Beyond T2 with three-electron density matrices: borylacetylene (H₂BCCH), (6e, 7o)

The model geometry is planar C2v, with these bond lengths in Å: C1–C2 1.22; B–C2 1.51; C1–H1 1.07; B–H2, B–H3 1.20. Angles: C2–C1–H1 180°, C1–C2–B 180°, H2–B–C2 120°. H is the Coulomb Hamiltonian of 6 electrons in the 7 natural orbitals of a ¹A₁ CASSCF/def2-SVP solution, with 7 inner orbitals (6 a₁, 1 b₂) kept full. This finite model is defined by its integrals in double precision, and its lower bounds say nothing about the continuum.

Orbitals (C2v labels; main atomic weights; outer means beyond the valence shells):
1 (a₁): σ(C1–C2); C2 2p 33%, C1 2p 29%, C1 2s 20%
2 (b₂): in-plane π(C1–C2); C1 2p 53%, C2 2p 46%
3 (b₁): π(C1–C2); C2 2p 51%, C1 2p 44%
4 (b₁): π*(C1–C2); C1 2p 55%, C2 2p 40%
5 (b₂): in-plane π*(C1–C2); C2 2p 51%, C1 2p 47%
6 (a₁): σ*(C1–C2); C1 2s 38%, C2 2s 32%
7 (b₁): outer

The determinant Φ with occupations |2220000⟩ lies at −102.0088 hartree. E is H's lowest singlet eigenvalue, in millihartree (mEh) from there, and −E will be called the correlation energy. How much of the gap that the two-electron conditions leave do the four three-electron conditions close, and which of them matter?

Energy bounds are rounded outwards (lower ones down, upper ones up). The gaps and percentages that follow come from the printed numbers, except the last sentence's shares, which are rounded to add up to 100%.

⟨H⟩ is linear in the one- and two-electron density matrices (the moments), so its minimum under conditions that every state obeys is a lower bound, here certified in interval arithmetic. The minimizing moments are called the optimum. With annihilators a, occupations n = a†a and their total N, ⟨B†B⟩ ≥ 0 for any linear combination B of monomials aa (D), a†a† (Q) or a†a (G). For aaa (T1) or a†aa (T2), the three-electron terms cancel in ⟨B†B + BB†⟩ ≥ 0. The moments are spin-invariant, and obey the sum rules ⟨X(N − 6)⟩ = ⟨XS_z⟩ = 0 for X = 1 or a†a.

Full CI (142 ¹A₁ functions) gives a state Ψ with the leading weights |2220000⟩ 0.931, |2111100⟩ 0.019, |2202000⟩ 0.016, |2020200⟩ 0.015, |1120110⟩ 0.0058, |1211010⟩ 0.0053. Ψ proves E ≤ −107.1219 and is numerically exact, so a lower bound's gap to that is its own slack. With two-electron moments alone:
conditions | E ≥ | gap | gap over −E | seconds
DQG | −113.90 | 6.7781 | 6.3% | 0.2
DQG+T1 | −110.90 | 3.7781 | 3.5% | 0.4
DQG+T1+T2 | −107.792 | 0.6701 | 0.63% | 1.6

T1 and T2 each ask only that a sum of two squares be positive. With three-electron moments as further unknowns, each square can be held positive alone: ⟨B†B⟩ ≥ 0 for B of type aaa (D3) and a†a†a† (Q3), which add up to T1, and a†aa (E3) and a†a†a (F3), which add up to T2. The sum rules, now also with X = a†a†aa, tie the 20 electron triples to the 15 pairs. The unknowns grow from 209 to 2,027, and the new conditions are matrices of these sizes, by spatial symmetry.
operators | a₁ | a₂ | b₁ | b₂
D3, Q3, spin 1/2 | 28 | 24 | 32 | 28
D3, Q3, spin 3/2 | 8 | 12 | 7 | 8
E3, F3, spin 1/2 | 86 | 72 | 99 | 86
E3, F3, spin 3/2 | 36 | 36 | 39 | 36

Each line below adds some of them to DQG+T1+T2. An eigenvalue is the least value of a condition's mean square over B with coefficients of norm 1, and the last column has those below −10⁻⁵ of the conditions left out, at the optimum found. That optimum is uncertified. Its three-electron moments do not enter ⟨H⟩ and need not be unique, so one violated inequality can sometimes be mended at no cost, even where the whole condition cannot.
added | E ≥ | gap over −E | share of the DQG+T1+T2 gap closed | seconds | eigenvalues
D3 and Q3 | −107.792 | 0.63% | 0% | 15 | E3 −0.0064, F3 −0.0066
E3 | −107.1753 | 0.050% | 92% | 18 | Q3 −0.00010, F3 −0.00024
F3 | −107.2334 | 0.10% | 83% | 17 | D3 −0.00050, E3 −0.00069
E3 and F3 | −107.1495 | 0.026% | 96% | 16 | –
all four | −107.1490 | 0.025% | 96% | 22 | –

With D3 and Q3, the optimum violates F3, for example on orbitals 2 [in-plane π(C1–C2)], 3 [π(C1–C2)] and 6 [σ*(C1–C2)]. Take B₁ = a†₂↓a†₃↑a₆↓ and B₂ = a†₂↑a†₃↓a₆↓.
rounded mean of | Ψ | optimum
B₁†B₁ = (1−n₂↓)(1−n₃↑)n₆↓ = n₆↓ − n₂↓n₆↓ − n₃↑n₆↓ + n₂↓n₃↑n₆↓ | 0.00030 | 0.00003
B₂†B₂ = (1−n₂↑)(1−n₃↓)n₆↓ | 0.00031 | −0.00004
B₁†B₂ = n₆↓a†₂↑a†₃↓a₃↑a₂↓ | −0.00003 | 0.00026
The last column's −0.00004 for B₂ is already impossible, and the cross term makes it worse. For B = B₁ − B₂, ⟨B†B⟩ = 0.00003 − 0.00004 − 2×0.00026 = −0.00053, against 0.00067 in Ψ. T2 lets this pass, because the optimum's ⟨BB†⟩ is about 1.9, which makes up for it. Imposing this 2×2 block alone gains next to nothing.

With F3, the optimum violates E3, for example on orbitals 5 [in-plane π*(C1–C2)], 6 [σ*(C1–C2)] and 7 [outer]. For B = a†₅↓a₇↑a₆↑, B†B = (1−n₅↓)n₆↑n₇↑ = n₆↑n₇↑ − n₅↓n₆↑n₇↑ has the mean 0.00002 in Ψ, but −0.00009 in that optimum. T2 lets this pass, because the optimum's ⟨BB†⟩ is about 0.027, which makes up for it. Imposing this inequality alone gives E ≥ −107.2332, closing 0.2% of the gap of that rung.

The optima can be compared with Ψ. In this selection, n with no arrow counts both spins, and S is an orbital's spin.
rounded mean of | Ψ | all four | DQG+T1+T2 | DQG
n₁ | 1.982 | 1.982 | 1.982 | 1.980
n₂ | 1.939 | 1.939 | 1.937 | 1.931
n₃ | 1.936 | 1.935 | 1.934 | 1.927
n₄ | 0.061 | 0.061 | 0.063 | 0.070
n₅ | 0.061 | 0.061 | 0.062 | 0.066
n₆ | 0.017 | 0.017 | 0.018 | 0.019
n₇ | 0.004 | 0.004 | 0.004 | 0.007
a†₄↑a†₄↓a₃↓a₃↑ | −0.128 | −0.128 | −0.129 | −0.134
a†₅↑a†₅↓a₂↓a₂↑ | −0.126 | −0.126 | −0.128 | −0.126
a†₆↑a†₆↓a₁↓a₁↑ | −0.044 | −0.044 | −0.044 | −0.044
S₂·S₅ | −0.015 | −0.015 | −0.014 | −0.016
S₃·S₄ | −0.014 | −0.014 | −0.014 | −0.014

So −107.1490 ≤ E ≤ −107.1219. The three-electron conditions divide the gap by about 0.6701/0.0271 = 25, for 14 times the run time. What is left is the sum of the certificate's squares in Ψ. In the one found, before rounding, E3 holds 73%, F3 holds 24% and D3 holds 3%.